Bounding an observable with 2-RDM conditions: 8 electrons in 7 orbitals of thioformaldehyde with its C–H4 bond stretched to 1.25 Å

Thioformaldehyde (CH₂S, SMILES C=S), with its C–H4 bond stretched from 1.08 to 1.25 Å. It lies in the xy plane. Bond lengths in Å: C–S 1.61. We keep 8 electrons in 7 atom-centred combinations of RHF/def2-SVP orbitals, and freeze the other 16. They are 1 = sp(C→S), 2 = sp(S→C), 3 = sp(C→H4), 4 = s(H4), 5 = pz(C), 6 = pz(S), 7 = p(S).

H = Σ h_pq E_pq + ½ Σ (pq|rs)(E_pq E_rs − δ_qr E_ps), where E_pq = a_p†a_q + b_p†b_q, and a and b annihilate up and down electrons. Our bounds are for this finite model, defined by these rounded integrals, with h_pq = h_qp, (pq|rs) = (qp|rs) = (rs|pq) and all others zero. Repulsion integrals under 4 were replaced by their mean field. All energies are in millihartree.
h11 = −3616, h22 = −3211, h33 = −3270, h44 = −2394, h55 = −3111, h66 = −2834, h77 = −2813, h12 = −566, h13 = −131, h14 = −76, h17 = −10, h23 = 3, h24 = −28, h27 = −21, h34 = −282, h37 = −93, h47 = 16, h56 = −100
(11|11) = 813, (11|22) = 468, (11|33) = 615, (11|44) = 333, (11|55) = 603, (11|66) = 348, (11|77) = 340, (22|22) = 609, (22|33) = 341, (22|44) = 228, (22|55) = 353, (22|66) = 475, (22|77) = 466, (33|33) = 782, (33|44) = 462, (33|55) = 592, (33|66) = 274, (33|77) = 272, (44|44) = 768, (44|55) = 347, (44|66) = 199, (44|77) = 202, (55|55) = 604, (55|66) = 292, (55|77) = 278, (66|66) = 484, (66|77) = 426, (77|77) = 477
(12|12) = 21, (13|13) = 55, (14|14) = 5, (15|15) = 71, (23|23) = 7, (25|25) = 5, (26|26) = 52, (27|27) = 47, (34|34) = 14, (35|35) = 60, (37|37) = 4, (45|45) = 4, (56|56) = 6, (67|67) = 27
(11|12) = 37, (11|13) = 7, (11|14) = 23, (11|24) = −4, (11|34) = −26, (11|37) = 7, (22|12) = 41, (22|13) = 4, (22|14) = 12, (22|23) = −22, (22|24) = −8, (22|34) = −8, (22|37) = 11, (22|56) = 8, (33|13) = 23, (33|14) = 5, (33|17) = 7, (33|23) = 27, (33|27) = 5, (33|37) = −17, (33|56) = −18, (44|13) = 17, (44|14) = −19, (44|17) = 7, (44|23) = 18, (44|27) = 10, (44|34) = 18, (44|37) = −8, (44|47) = 6, (44|56) = −4, (55|12) = 12, (55|13) = 5, (55|14) = 13, (55|23) = 13, (55|34) = −13, (55|37) = −4, (55|56) = −11, (66|12) = 12, (66|13) = 6, (66|14) = 9, (66|23) = −16, (66|24) = −5, (66|34) = −4, (66|37) = 4, (77|12) = 10, (77|13) = 6, (77|14) = 9, (77|23) = −16, (77|24) = −5, (77|34) = −4, (77|37) = 4
(12|23) = −4, (12|37) = 5, (12|56) = 7, (13|14) = −8, (13|17) = 7, (13|27) = 14, (13|34) = 5, (15|16) = 5, (15|25) = 6, (15|26) = 19, (15|35) = 30, (23|27) = 6, (25|26) = 10, (25|35) = 5, (26|35) = 6, (35|36) = −6

We want two-sided bounds on A = q3q5, a charge correlation of sp(C→H4) and pz(C), in the lowest singlet. Which conditions matter for it? The variational 2-RDM (two-electron reduced density matrix) lower bound, or bootstrap, is a semidefinite program. Its unknowns are the one- and two-body moments (expectation values), and it minimizes ⟨H⟩ under conditions that the true state meets. The moments that it finds, the minimizer, need not be those of any state. They can be taken real, and averaged over spin rotations and the changes of orbitals' signs that leave H unchanged. We start with the sum rules ⟨N⟩ = 8, ⟨E_pq N⟩ = 8⟨E_pq⟩ and ⟨S²⟩ = 0, and with ⟨O†O⟩ ≥ 0 for every O that removes two electrons (the P condition), adds two (Q) or moves one (G). To bound A, we minimize ⟨A⟩ or ⟨−A⟩ instead, with the ceiling ⟨H⟩ ≤ −15427.46, which is just above the energy of the trial state. At each step we try further conditions, going on to larger ones, up to a limit, if none gains much. We shortlist them by their results, and from that list keep the cheapest that narrows the range at least half as much as the best. Tables also give the gain in the energy bound.

For orbital 1, say, α1 = a1†a1, β1 = b1†b1, α1′ = 1 − α1, n1 = E11, m1 = 2 − n1, q1 = n1 − 1, and S1 is its spin. A configuration lists the number of electrons in each orbital. We compare with a trial state, here the lowest singlet eigenvector, at −15427.469. Its main configurations, with their weights rounded down, are 1111112 22.3%, 2011112 9.9%, 1120112 8.7%, 0211112 7.5%, 1111022 6.2%, 1102112 5.4%. Numbers are computed in floating point unless they are called proved. Proved bounds are rounded outwards. Unproved energies and gains can be off by 1 in their last digit, as we round them so that they add up. Working uses the printed numbers, an expectation value given without working uses the unrounded moments, and a 0 may be a small number rounded.

The trial state has ⟨A⟩ = −0.0392. Adding λA to H, made Hermitian, would change its energy by λ⟨A⟩ − ½χλ² to second order, with χ = 0.268 per hartree. So actual states with a small extra energy g can shift ⟨A⟩ by about √(2χg). P, Q and G bound the energy by −15434.730, which is g = 7.270 below the ceiling, and that suggests a range of ±0.0624. Diagonalizing H + λA for all λ shows that actual singlet states within that g shift it by −0.0673 and +0.0596 at most.

Step 1. The range is −0.1166 to 0.0254, a width of 0.1420. We always look at the end that is further from the trial state's value. Here that is the lower end, the minimizer of ⟨A⟩. We show a few of the moments, rounded, in units of 10⁻⁴. We mostly pick ones that differ a lot from the trial state's, or that A or a test below depends on.
moment | meaning | trial state | minimizer
q4 | excess electrons in s(H4) | −813 | −1092
q5 | excess electrons in pz(C) | −1156 | −1822
q6 | excess electrons in pz(S) | 1160 | 1953
q3q5 | excess electrons in sp(C→H4) times excess electrons in pz(C) | −392 | −1166
S3·S5 | spin correlation of sp(C→H4) and pz(C) | 222 | 311
E37 | an electron from p(S) to sp(C→H4) | 1834 | 2031
E65m5 | an electron from pz(C) to pz(S), times holes in pz(C) | 5328 | 5627
Against the trial state, the minimizer changes the terms of H that move no electrons by −11.41. Among the others, it saves most on moving an electron from p(S) to sp(C→H4) (−3.73), then a pair from sp(C→H4) to pz(C) (−2.00), then a pair from p(S) to sp(S→C) (−1.40).

In the first two steps we search separately for broken equations ⟨[H, E_pq]⟩ = 0, and may reserve a numbered test for one of them, even if other kinds of test promise more. To find the other numbered tests, we scan thousands of simple inequalities at the minimizer, and pick a few that it breaks, favouring short ones with a large estimated gain.

(1) An eigenstate's energy doesn't change to first order when pz(S) is rotated into pz(C), so ⟨[H, E56]⟩ = 0. We write out the commutator's largest terms, with the moments as plain numbers, and add the others last.
⟨[H, E56]⟩ = ⟨353 E65 − 300 E65m5 − 180 E65n6 + 318 E65q3 + 71 E15E61 + 60 E35E63 − 124 q6 + …⟩ = 353(0.8883) − 300(0.5627) − 180(0.565) + 318(0.1444) + 71(−0.4892) + 60(−0.5233) − 124(0.1953) + (−24.07) ≈ −25.44, which is impossible.

Erdahl's T1 condition is ⟨O†O + OO†⟩ ≥ 0 for any sum O of products of three annihilators. The three-body terms cancel.
(2) This tests the amplitude for moving an electron from p(S) to s(H4) with the T1 operators u = a3a4b5, v = a3b5a7 and w = a3b4a5, writing (u,v) for ⟨u†v + vu†⟩.
(u,u) = ⟨α3α4β5 + α3′α4′β5′⟩ = ⟨1 − α3 − α4 − β5 + α3α4 + α3β5 + α4β5⟩ = 10000 − 5800 − 4454 − 4089 + 268 + 2049 + 2054 = 28
(v,v) = ⟨α3β5α7 + α3′β5′α7′⟩ = ⟨α7′ + α3β5 − α3α7′ − β5α7′⟩ = 342 + 2049 − 303 − 68 = 2020
(w,w) = ⟨α3β4α5 + α3′β4′α5′⟩ = ⟨1 − α3 − β4 − α5 + α3β4 + α3α5 + β4α5⟩ = 10000 − 5800 − 4454 − 4089 + 3103 + 2257 + 2054 = 3071
(u,v) = ⟨a4†a7 − a4†a7α3 − a4†a7β5⟩ = −1188 − (−1193) − (−312) = 317
(u,w) = ⟨−a4†b5†b4a5⟩ = −171
(v,w) = ⟨a5†b4†b5a7⟩ = 70
For O = 18u − 3v + w, (O,O) = 324(28) + 9(2020) + 3071 − 108(317) + 36(−171) − 6(70) = −10489, which is impossible. The trial state gives 3590.

(3) X = α3 + α4 − α7′ takes integer values, so X(X − 1) ≥ 0.
⟨½X(X − 1)⟩ = ⟨α7′ + α3α4 − α3α7′ − α4α7′⟩ = −5, which is impossible. The trial state gives 8.7.

T2 is like T1, but for products of a creator followed by two annihilators. T2′ extends T2 by letting each of its two squares add its own single annihilators, on any of the same orbitals, to O. Braces limit O to some orbitals. Three sets in braces give the orbitals for each of O's three factors. Doublet or quartet limits O to that spin. We can ask that a few orbitals have a positive reduced density matrix, with only the electron numbers and spins that the other orbitals can complete. Its higher moments are new unknowns, shared with any other condition on those orbitals. The Brillouin conditions are ⟨[H, E_pq]⟩ = 0, which holds in any eigenstate.
A condition's cost is its number of Lagrange multipliers: one for an equation or inequality, and r(r + 1)/2 for each spin block with r rows, which makes 3724 for P, Q and G.
To search for good orbitals for a type of condition, we estimate the gains of many choices for the end that we look at, solve with up to three of the most promising, and list the best for that end. Other candidates may just take the orbitals of a numbered test. In all we solve with 16 conditions, and list 10.
condition | cost | energy gain | least ⟨A⟩ | greatest ⟨A⟩ | width
(2) alone | 1 | 0.193 | −0.1130 | 0.0248 | 0.1378
(3) alone | 1 | 0.009 | −0.1165 | 0.0254 | 0.1419
(1) alone | 1 | 0.000 | −0.1133 | 0.0236 | 0.1369
(2) with any coefficients | 6 | 0.213 | −0.1130 | 0.0247 | 0.1377
Brillouin conditions | 21 | 0.000 | −0.1068 | 0.0204 | 0.1272
(3) for every choice of orbitals | 35 | 0.009 | −0.1165 | 0.0254 | 0.1419
quartet T1 on {3,4,5,6,7} | 55 | 0.455 | −0.1123 | 0.0248 | 0.1371
T2′ on {3,4} | 81 | 0.000 | −0.1163 | 0.0254 | 0.1417
T2′ on {3,4}†{4}{3,7} | 115 | 0.013 | −0.1153 | 0.0254 | 0.1407
density matrices of {3,4,5} and {3,4,7} | 210 | 1.335 | −0.1046 | 0.0202 | 0.1248
The Brillouin conditions close 0% of the energy gap, and 10% of the range. We keep the Brillouin conditions.

Step 2. We look at the lower end, the minimizer of ⟨A⟩.
moment | meaning | trial state | minimizer
q1q5 | excess electrons in sp(C→S) times excess electrons in pz(C) | −720 | −796
q3q5 | excess electrons in sp(C→H4) times excess electrons in pz(C) | −392 | −1068
q3q6 | excess electrons in sp(C→H4) times excess electrons in pz(S) | 385 | 983
S1·S2 | spin correlation of sp(C→S) and sp(S→C) | −4094 | −4176
E53² | a pair from sp(C→H4) to pz(C) | −95 | −414

(4) X = α1 + α2 + α5 − 1 takes integer values, so X(X − 1) ≥ 0.
⟨½X(X − 1)⟩ = ⟨1 − α1 − α2 − α5 + α1α2 + α1α5 + α2α5⟩ = 10000 − 5402 − 4617 − 4367 + 24 + 2276 + 2082 = −4, which is impossible. The trial state gives 5.1.

(5) This tests the amplitude for moving an electron from p(S) to sp(C→H4) with the T1 operators u = a3a4b5, v = a4b5a7 and w = a3b4a5.
(u,u) = ⟨α3α4β5 + α3′α4′β5′⟩ = ⟨1 − α3 − α4 − β5 + α3α4 + α3β5 + α4β5⟩ = 22
(v,v) = ⟨α4β5α7 + α4′β5′α7′⟩ = ⟨α7′ + α4β5 − α4α7′ − β5α7′⟩ = 2215
(w,w) = ⟨α3β4α5 + α3′β4′α5′⟩ = ⟨1 − α3 − β4 − α5 + α3β4 + α3α5 + β4α5⟩ = 3125
(u,v) = ⟨−a3†a7 + a3†a7α4 + a3†a7β5⟩ = 324
(u,w) = ⟨−a4†b5†b4a5⟩ = −170
(v,w) = 0
For O = 14u − 2v + w, (O,O) = 196(22) + 4(2215) + 3125 − 56(324) + 28(−170) − 4(0) = −6607, which is impossible. The trial state gives 2654.

We solve with 25 conditions, and list 10. From a long list like this one we also drop some at random, but never the best of all for that end.
condition | cost | energy gain | least ⟨A⟩ | greatest ⟨A⟩ | width
(5) alone | 1 | 0.162 | −0.1039 | 0.0199 | 0.1238
(4) for every choice of orbitals | 35 | 0.010 | −0.1067 | 0.0204 | 0.1271
density matrix of {1,2,5} | 105 | 0.291 | −0.1053 | 0.0186 | 0.1239
T1 on {3,4,5,7} | 220 | 1.011 | −0.0977 | 0.0177 | 0.1154
T1 on {4}{3,4,5}{1,3,5,6,7} | 259 | 1.033 | −0.0978 | 0.0162 | 0.1140
T2 on {1,2,3,4,6}†{4}{3,7} | 265 | 0.580 | −0.1040 | 0.0176 | 0.1216
quartet T2 on {3,4,5,6} | 300 | 0.616 | −0.1031 | 0.0174 | 0.1205
T2′ on {3,4,7} | 606 | 0.342 | −0.1040 | 0.0202 | 0.1242
T1 on {3,4}{4,5,7}{1,4,5,6} | 735 | 1.728 | −0.0933 | 0.0141 | 0.1074
T2 on {1,2,3,7}†{3,4,7}{3,4,7} | 744 | 1.339 | −0.1003 | 0.0161 | 0.1164
We keep T1 on {3,4,5,7}.

Step 3. We look at the lower end, the minimizer of ⟨A⟩.
moment | meaning | trial state | minimizer
q3q5 | excess electrons in sp(C→H4) times excess electrons in pz(C) | −392 | −977
q3q6 | excess electrons in sp(C→H4) times excess electrons in pz(S) | 385 | 955
S1·S2 | spin correlation of sp(C→S) and sp(S→C) | −4094 | −4169
S2·S5 | spin correlation of sp(S→C) and pz(C) | −242 | −284
E53² | a pair from sp(C→H4) to pz(C) | −95 | −291

(6) This tests the amplitude for moving two electrons from sp(C→S) and pz(C) to sp(S→C) and pz(S) with the T2 operators u = b2†a1a2, v = b5†a1a5 and w = b5†a2a6.
(u,u) = ⟨α1α2β2′ + α1′α2′β2⟩ = ⟨β2 + α1α2 − α1β2 − α2β2⟩ = 4612 + 17 − 2796 − 1823 = 10
(v,v) = ⟨α1α5β5′ + α1′α5′β5⟩ = ⟨β5 + α1α5 − α1β5 − α5β5⟩ = 4364 + 2272 − 2102 − 1146 = 3388
(w,w) = ⟨α2β5′α6 + α2′β5α6′⟩ = ⟨β5 − α2β5 + α2α6 − β5α6⟩ = 4364 − 2275 + 2532 − 3218 = 1403
(u,v) = ⟨−a2†b5†b2a5⟩ = −189
(u,w) = ⟨a6†b2†b5a1⟩ = −81
(v,w) = ⟨a2†a6†a5a1⟩ = 1997
For O = 8u + v − w, (O,O) = 64(10) + 3388 + 1403 + 16(−189) − 16(−81) − 2(1997) = −291, which is impossible. The trial state gives 416.

A triangle inequality says that the probabilities of an occupation pattern on three spin orbitals and of its opposite have a nonnegative sum.
We solve with 35 conditions, and list 10.
condition | cost | energy gain | least ⟨A⟩ | greatest ⟨A⟩ | width
(6) alone | 1 | 0.022 | −0.0975 | 0.0172 | 0.1147
T2′ on {1,2} | 81 | 0.000 | −0.0977 | 0.0177 | 0.1154
T2 on {2,5}†{1,6}{2,5} | 172 | 0.033 | −0.0975 | 0.0171 | 0.1146
all triangle inequalities | 728 | 0.012 | −0.0977 | 0.0176 | 0.1153
density matrix of {1,2,3,4} | 902 | 1.511 | −0.0903 | 0.0074 | 0.0977
T1 on {1,2,3,4}{1,3,4,5,6}{2,3,4,5,6} | 2556 | 1.396 | −0.0894 | 0.0090 | 0.0984
T1 on {1,2,3,4,5,7} | 2695 | 2.030 | −0.0888 | 0.0058 | 0.0946
T2′ on {1,2,3,4} | 2928 | 0.895 | −0.0939 | 0.0120 | 0.1059
T2 on {1,2,3,4,5,6}†{2,6}{1,2,5,6} | 3093 | 0.792 | −0.0938 | 0.0115 | 0.1053
all of T1 | 6958 | 4.061 | −0.0743 | −0.0068 | 0.0675
We keep all of T1.

Step 4. We look at the lower end, the minimizer of ⟨A⟩.
moment | meaning | trial state | minimizer
q3q5 | excess electrons in sp(C→H4) times excess electrons in pz(C) | −392 | −743
q3q6 | excess electrons in sp(C→H4) times excess electrons in pz(S) | 385 | 722
q4q5 | excess electrons in s(H4) times excess electrons in pz(C) | 267 | 553
E37 | an electron from p(S) to sp(C→H4) | 1834 | 1877
E65 | an electron from pz(C) to pz(S) | 9004 | 9033

We solve with 20 conditions, and list 9.
condition | cost | energy gain | least ⟨A⟩ | greatest ⟨A⟩ | width
T1 on {1,2,3,4} | 220 | 0.000 | −0.0743 | −0.0068 | 0.0675
quartet T2 on {1,2,5,6} | 300 | 0.008 | −0.0740 | −0.0071 | 0.0669
T1 on {1,2,3,4,5} | 875 | 0.000 | −0.0743 | −0.0068 | 0.0675
density matrix of {1,2,3,6} | 902 | 0.224 | −0.0721 | −0.0088 | 0.0633
doublet T2 on {1,2,3,4}†{5,6}{1,2,4} | 1176 | 0.077 | −0.0736 | −0.0080 | 0.0656
T2 on {1,2,3,4}†{5,6}{1,2,3} | 1476 | 0.078 | −0.0734 | −0.0082 | 0.0652
T1 on {1,2,3,4,5,6} | 2695 | 0.000 | −0.0743 | −0.0068 | 0.0675
T2 on {1,2,5,6,7}†{1,2,5,6}{1,2,5,6} | 3705 | 0.035 | −0.0739 | −0.0076 | 0.0663
quartet T2 | 10878 | 0.564 | −0.0692 | −0.0119 | 0.0573
We keep quartet T2.

Step 5. We look at the lower end, the minimizer of ⟨A⟩.
moment | meaning | trial state | minimizer
q3q5 | excess electrons in sp(C→H4) times excess electrons in pz(C) | −392 | −692
q3q6 | excess electrons in sp(C→H4) times excess electrons in pz(S) | 385 | 675
q4q6 | excess electrons in s(H4) times excess electrons in pz(S) | −272 | −519
E37 | an electron from p(S) to sp(C→H4) | 1834 | 1869
E65 | an electron from pz(C) to pz(S) | 9004 | 9035

We solve with 20 conditions, and list 10.
condition | cost | energy gain | least ⟨A⟩ | greatest ⟨A⟩ | width
density matrix of {1,2,3} | 105 | 0.000 | −0.0692 | −0.0119 | 0.0573
quartet T2 on {1,2,3,4} | 300 | 0.000 | −0.0692 | −0.0119 | 0.0573
T2′ on {1,2,3} | 606 | 0.000 | −0.0692 | −0.0119 | 0.0573
all triangle inequalities | 728 | 0.000 | −0.0692 | −0.0119 | 0.0573
density matrix of {1,3,5,6} | 902 | 0.049 | −0.0688 | −0.0127 | 0.0561
T2′ on {1,2,3}†{5,6}{1,2,6} | 1066 | 0.000 | −0.0692 | −0.0119 | 0.0573
T2′ on {1,2,5,6}†{1,5,6}{1,2,5,6} | 2646 | 0.000 | −0.0692 | −0.0120 | 0.0572
T1 on {1,2,3,4,5,6} | 2695 | 0.000 | −0.0692 | −0.0119 | 0.0573
T2′ on {1,2,3,4,5,6}†{1,2,5}{1,5,6} | 5322 | 0.003 | −0.0692 | −0.0121 | 0.0571
T2′ on {2,3,4,6,7}†{3,5,6,7}{1,4,5,6,7} | 16850 | 0.274 | −0.0662 | −0.0148 | 0.0514
We keep T2′ on {2,3,4,6,7}†{3,5,6,7}{1,4,5,6,7}.

In one more step we solve with 10 conditions, but the one that we would keep narrows the range by only 5%. We stop without it.

For comparison, we add whole conditions to P, Q and G in place of ours.
condition | cost | energy gap | width | width with the Brillouin conditions too
all of T1 | 6958 | 2.189 | 0.0746 | 0.0675
all of T2′ | 74781 | 0.215 | 0.0221 | 0.0199

For the conditions that we kept, the Lagrange multipliers write A and −A as constants plus terms with nonnegative expectation values (sum-of-squares certificates, too long to print). Rounding them and the trial state, checking in exact arithmetic and rounding the result outwards proves −0.0663 ≤ ⟨A⟩ ≤ −0.0148.